Is HHgF linear or bent?

Let ρ be the departure of the H–Hg–F angle of HHgF from 180°, in radians, and model the bend as motion in a whole plane with radius ρ. In cm⁻¹,

H = −6.93∇² + V, V = 13547ρ² − 4443ρ⁴ + 979ρ⁶.

V was fitted to CCSD(T)/def2-TZVPP energies along a relaxed scan to ρ = 0.8 (rms error 0.7 cm⁻¹), and K = 6.93 comes from the mass-weighted length of that path's inner part; the rounded numbers define H. Its levels E(n, ℓ) have n radial nodes and angular momentum ℓ. Bound γ = 1 − 4[E(0,1) − E(0,0)]/[E(1,0) − E(0,0)], which is −1 for a harmonic linear molecule and +1 for a rigidly bent one. All claims are about this model, not about experiment.

Bounds, including derived ones, are rounded outwards (lower ones down, upper ones up). Slacks come from the printed numbers.

V is lowest at 180°, with harmonic quantum 2√(6.93·13547) = 612.8. Put t = ρ². The uncertainty relation in sector ℓ is ⟨−∇²⟩⟨t⟩ ≥ (ℓ + 1)², so a line under V(t) gives a bound. V exceeds its tangent at t = b by (−4443 + 1958b + 979t)(t − b)², which is nonnegative only for b ≥ 2.26. For ℓ = 0, b = 2.2692 gives −0.48 + 2√(6.93·8506.2908), so E(0,0) ≥ 485. For ℓ = 1, b = 2.2692 gives −0.48 + 4√(6.93·8506.2908), so E(0,1) ≥ 970. For ℓ = 2, b = 2.2692 gives −0.48 + 6√(6.93·8506.2908), so E(0,2) ≥ 1456.

From above, the radial function ρ^p exp(−kt) has ⟨tʲ⟩ = (p + 1)…(p + j)/(2k)ʲ and kinetic energy 2Kk(1 + ℓ²/p), or 2Kk at ℓ = 0. For ℓ = 0, p = 0 and k = 21.8 give kinetic energy 302.14800 and ⟨V⟩ = 310.71101 − 4.67448 + 0.07087, so E(0,0) ≤ 608.2555. For ℓ = 1, p = 1 and k = 21.6 give kinetic energy 598.7520 and ⟨V⟩ = 627.1759 − 14.2843 + 0.2914, so E(0,1) ≤ 1211.936. For ℓ = 2, p = 2 and k = 21.4 give kinetic energy 889.8120 and ⟨V⟩ = 949.5561 − 29.1052 + 0.7492, so E(0,2) ≤ 1811.013.

Barta's bound, the least local energy Hψ/ψ of a nodeless radial function, can follow the shape of V. The function exp(−12.094t)(1 + 0.447t)^(−22) has local energy

(607.844 + 517.903t + 1162.97t² − 1096.35t³ − 12.5254t⁴ + 195.613t⁵)/(1 + 0.447t)²,

which dips to 607.688 at t = 0.012 and 608.066 at t = 1.4. The table gives its minimum, checked by Sturm's theorem, and each bound's slack, which is its distance to the opposite bound in the last row of the final table, relative to the zero-point energy 608.2.

ℓ | Barta's function | bound | slack | slack of the tangent | slack from above
0 | exp(−12.094t)(1 + 0.447t)^(−22) | 607.68 | 0.093% | 20% | 0.0014%
1 | ρ exp(−6.802t)(1 + 0.251t)^(−60) | 1211.73 | 0.029% | 40% | 0.0044%
2 | ρ² exp(−6.666t)(1 + 0.252t)^(−60) | 1810.69 | 0.044% | 58% | 0.0093%

E(1,0) has a node, so Barta's bound does not reach it. Write V = −319.516 + 8645.93ρ² + (60.4 + 979ρ²)(ρ² − 2.3)², and replace the square of R = ρ² − 2.3 by RPR ≤ R², where P projects on N states of the oscillator in front (and likewise for ρR, with ρ times those states), as Bazley and Fox do. That lowers every level and leaves a finite matrix. With Ritz values from above, in N + 2 states:

N | E(0,0) | E(0,1) | E(0,2) | E(1,0) | γ | time
1 | [595, 609] | [1180, 1212] | [1752, 1812] | [1307, 1809] | [−2.6, −0.8] | 9 ms
2 | [608.05, 608.25] | [1211.28, 1211.92] | [1809.6, 1811.0] | [1756, 1807] | [−1.105, −1.011] | 10 ms
3 | [608.2427, 608.2468] | [1211.893, 1211.910] | [1810.918, 1810.957] | [1804.8, 1806.4] | [−1.0181, −1.0152] | 10 ms
4 | [608.24659, 608.24670] | [1211.9088, 1211.9093] | [1810.9553, 1810.9566] | [1806.344, 1806.395] | [−1.01541, −1.01531] | 10 ms
5 | [608.24669, 608.24670] | [1211.9092, 1211.9093] | [1810.9564, 1810.9566] | [1806.3924, 1806.3942] | [−1.01533, −1.01531] | 10 ms
6 | [608.24669, 608.24670] | [1211.9092, 1211.9093] | [1810.9565, 1810.9566] | [1806.3940, 1806.3941] | [−1.01533, −1.01531] | 20 ms

So in this model HHgF is close to the linear limit. E(1,0) − E(0,2), which is zero for an oscillator, lies in [−4.5626, −4.5624].

Gaps and ratios use the printed bounds unless stated. Intermediate decimals and uncertified values are each rounded from full precision. The verdict uses the row N = 6.